Bazley's bounds for two particles in a three-dimensional trap, with Lorentzian repulsion

Two particles in ℝ³ have H = ½(p₁² + p₂² + r₁² + r₂²) + V in oscillator units, with V = 2/(1 + r²) at distance r. E is the lowest level with relative angular momentum 1 (as for polarized fermions) and an unexcited centre of mass.

Bounds are rounded outwards (lower ones down, upper ones up). Gaps come from the printed numbers.

Write the state as f(r) times the free r exp(−r²/4). On f, H = 4 + K + V, and means ⟨…⟩ have the weight r⁴ exp(−r²/2). Here Krᵏ = k rᵏ − k(k + 3) rᵏ⁻², so Kr² = −10 + 2r² and Kr⁴ = −28r² + 4r⁴. ⟨Krᵏ⟩ = 0 gives ⟨r²⟩ = 5, ⟨r⁴⟩ = 35, ⟨r⁶⟩ = 315, ⟨r⁸⟩ = 3465 and ⟨r¹⁰⟩ = 45045.

K has eigenfunctions f₀ = 1, f₁ = 1 − (1/5)r² and f₂ = 1 − (2/5)r² + (1/35)r⁴, at 0, 2 and 4, and ⟨f₁²⟩ = ⟨1 − (2/5)r² + (1/25)r⁴⟩ = 1 − 2 + 7/5 = 2/5 and ⟨f₂²⟩ = ⟨1 − (4/5)r² + (38/175)r⁴ − (4/175)r⁶ + (1/1225)r⁸⟩ = 1 − 4 + 38/5 − 36/5 + 99/35 = 8/35. If P projects on the first n, Schwarz's inequality gives Bazley's V ≥ P(PV⁻¹P)⁻¹P. K plus this smaller operator is an n × n matrix with all other levels untouched, so its levels are lower bounds. V⁻¹ = (1 + r²)/2 needs
⟨f₀|1 + r²|f₀⟩ = ⟨1 + r²⟩ = 1 + 5 = 6
⟨f₀|1 + r²|f₁⟩ = ⟨1 + (4/5)r² − (1/5)r⁴⟩ = 1 + 4 − 7 = −2
⟨f₁|1 + r²|f₁⟩ = ⟨1 + (3/5)r² − (9/25)r⁴ + (1/25)r⁶⟩ = 1 + 3 − 63/5 + 63/5 = 4
⟨f₀|1 + r²|f₂⟩ = ⟨1 + (3/5)r² − (13/35)r⁴ + (1/35)r⁶⟩ = 1 + 3 − 13 + 9 = 0
⟨f₁|1 + r²|f₂⟩ = ⟨1 + (2/5)r² − (86/175)r⁴ + (18/175)r⁶ − (1/175)r⁸⟩ = 1 + 2 − 86/5 + 162/5 − 99/5 = −8/5
⟨f₂|1 + r²|f₂⟩ = ⟨1 + (1/5)r² − (102/175)r⁴ + (34/175)r⁶ − (27/1225)r⁸ + (1/1225)r¹⁰⟩ = 16/5.
Normalized, V⁻¹ ≈ [[3.000, −1.581, 0], [−1.581, 5.000, −2.646], [0, −2.646, 7.000]], which is inverted before rounding.
n = 1 gives the level 2/6 ≈ 0.333 < 2, so E − 4 ≥ 0.333.
For n = 2, inverting and adding K gives [[0.400, 0.126], [0.126, 2.240]], with lowest eigenvalue 1.32 − √(0.92² + 0.126²) ≈ 0.391 < 4, so E − 4 ≥ 0.391.
For n = 3, inverting and adding K gives [[0.421, 0.166, 0.063], [0.166, 2.316, 0.119], [0.063, 0.119, 4.188]], with lowest eigenvalue 0.406 < 6, so E − 4 ≥ 0.405.

Rayleigh–Ritz in the same functions gives upper bounds. Here are the bounds on E − 4, with gaps relative to V's shift of this level, about 0.415.
n | lower | upper | gap
1 | 0.333 | 0.438 | 25%
2 | 0.391 | 0.418 | 6.5%
4 | 0.4106 | 0.4148 | 1.0%
8 | 0.41424 | 0.41458 | 0.082%
16 | 0.414559 | 0.414571 | 0.0029%
32 | 0.414569847 | 0.414569942 | 2.3×10⁻⁵%
Inner projections and Rayleigh–Ritz on 12 powers of r, odd ones included (70 ms), give 0.414569923 ≤ E − 4 ≤ 0.414569941. Altogether 4.414569923 ≤ E ≤ 4.414569941.